Chiral Rabi model with a Stark term: bounds on ⟨σz⟩

A doublet (σz = ±1, σ₊ = σ₋† = |↑⟩⟨↓|) couples to untruncated oscillators a and b. In units of a's quantum,
H = a†a + b†b + σz + 0.1σz a†a + 0.2(aσ₊ + a†σ₋) + 0.2(b†σ₊ + bσ₋).
Enclose ⟨σz⟩ in the lowest of the states that H connects to |0,0,↓⟩ (no quanta in a, none in b).

Bounds are rounded outwards (lower ones down, upper ones up), and pivots are rounded down. Widths come from the printed numbers.

aσ₊ annihilates |0,0,↓⟩, and b†σ₊ and a†σ₋ alternately generate |0,0,↓⟩, |0,1,↑⟩, |1,1,↓⟩, |1,2,↑⟩, |2,2,↓⟩, …. In this chain d(n) = ⟨n|H|n⟩ and β(n) = ⟨n−1|H|n⟩², counting sites from 0.
|j,j,↓⟩: d(2j) = j + j − 1 − 0.1j = 1.9j − 1, β(2j) = 0.04j.
|j,j+1,↑⟩: d(2j+1) = j + (j+1) + 1 + 0.1j = 2.1j + 2, β(2j+1) = 0.04(j+1).
Thus d = −1, 2, 0.9, 4.1, 2.8, 6.2, 4.7, 8.3, … and β = 0, 0.04, 0.04, 0.08, 0.08, 0.12, 0.12, 0.16, ….

The lowest state is a trial state for H + εσz, whose lowest level therefore obeys E(ε) ≤ E(0) + ε⟨σz⟩. So E(0) is needed from above, and E(±ε) from below. The state ψ = (100, −7, 1) has Σψ² = 10050 and Σdψ² = −10000 + 98 + 0.9 = −9901.1, and the links subtract 2(700√0.04 + 7√0.04) ≥ 282.8, so ⟨H⟩ ≤ (−9901.1 − 282.8)/10050 ≤ −1.0133. Its own value of σz, (−10000 + 49 − 1)/10050 ≈ −0.990, is no bound.

For ε = 0.05, d(2j) = 1.9j − 1.05 and d(2j+1) = 2.1j + 2.05. For any weight q > 0, a link can lower the energy by at most qψ(n)² + (β/q)ψ(n−1)², by a completed square. So H ≥ diag R, with R(n) = d(n) − q(n) − β(n+1)/q(n+1) and q(0) = 0. The weights q(2j) = 1.6j and q(2j+1) = 1.6(j+1) give
R(2j) = 1.9j − 1.05 − 1.6j − 0.025 = 0.3j − 1.075,
R(2j+1) = 2.1j + 2.05 − 1.6(j+1) − 0.025 = 0.5j + 0.425.
Beyond site 3, R(n) ≥ R(4) = −0.475 ≥ x = −1.0631, so there the pivots of H − x, eliminated inwards by p(n) = d(n) − x − β(n+1)/p(n+1), are at least q(n). From q(4) = 3.2, rounding down:
p(3): 5.2131 − 0.08/3.2 → 5.1881
p(2): 1.9131 − 0.08/5.1881 → 1.8976
p(1): 3.1131 − 0.04/1.8976 → 3.092
p(0): 0.0131 − 0.04/3.092 → 0.0001
All are positive, so E(0.05) ≥ −1.0631.

For ε = −0.05, d(2j) = 1.9j − 0.95 and d(2j+1) = 2.1j + 1.95. The same q gives R(2j) = 0.3j − 0.975 and R(2j+1) = 0.5j + 0.325. Beyond site 3, R(n) ≥ R(4) = −0.375 ≥ x = −0.964, and from q(4) = 3.2:
p(3): 5.014 − 0.08/3.2 → 4.989
p(2): 1.914 − 0.08/4.989 → 1.8979
p(1): 2.914 − 0.04/1.8979 → 2.8929
p(0): 0.014 − 0.04/2.8929 → 0.0001
So E(−0.05) ≥ −0.964.

Hence ⟨σz⟩ ≥ (−1.0631 + 1.0133)/0.05 = −0.996 and ⟨σz⟩ ≤ (−1.0133 + 0.964)/0.05 = −0.986. With more digits in the energies:
last site kept | ε | lower | upper | width/range of σz
1 | ±0.1 | −0.9928 | −0.9893 | 0.0018
1 | ±0.01 | −1.003 | −0.979 | 0.012
1 | ±0.001 | −1.11 | −0.88 | 0.12
3 | ±0.1 | −0.9917 | −0.9904 | 6.5e-4
3 | ±0.01 | −0.99117 | −0.99104 | 6.5e-5
3 | ±0.001 | −0.991115 | −0.991095 | 1.0e-5
5 | ±0.1 | −0.9917 | −0.9904 | 6.5e-4
5 | ±0.01 | −0.99117 | −0.99104 | 6.5e-5
5 | ±0.001 | −0.991112 | −0.991099 | 6.5e-6

The curvature −E″(0) ≈ 0.012 adds about 0.012|ε| to the width at small ε, while errors in the energies are divided by |ε|. From the row with last site 5 and ε = ±0.001, −0.991112 ≤ ⟨σz⟩ ≤ −0.991099.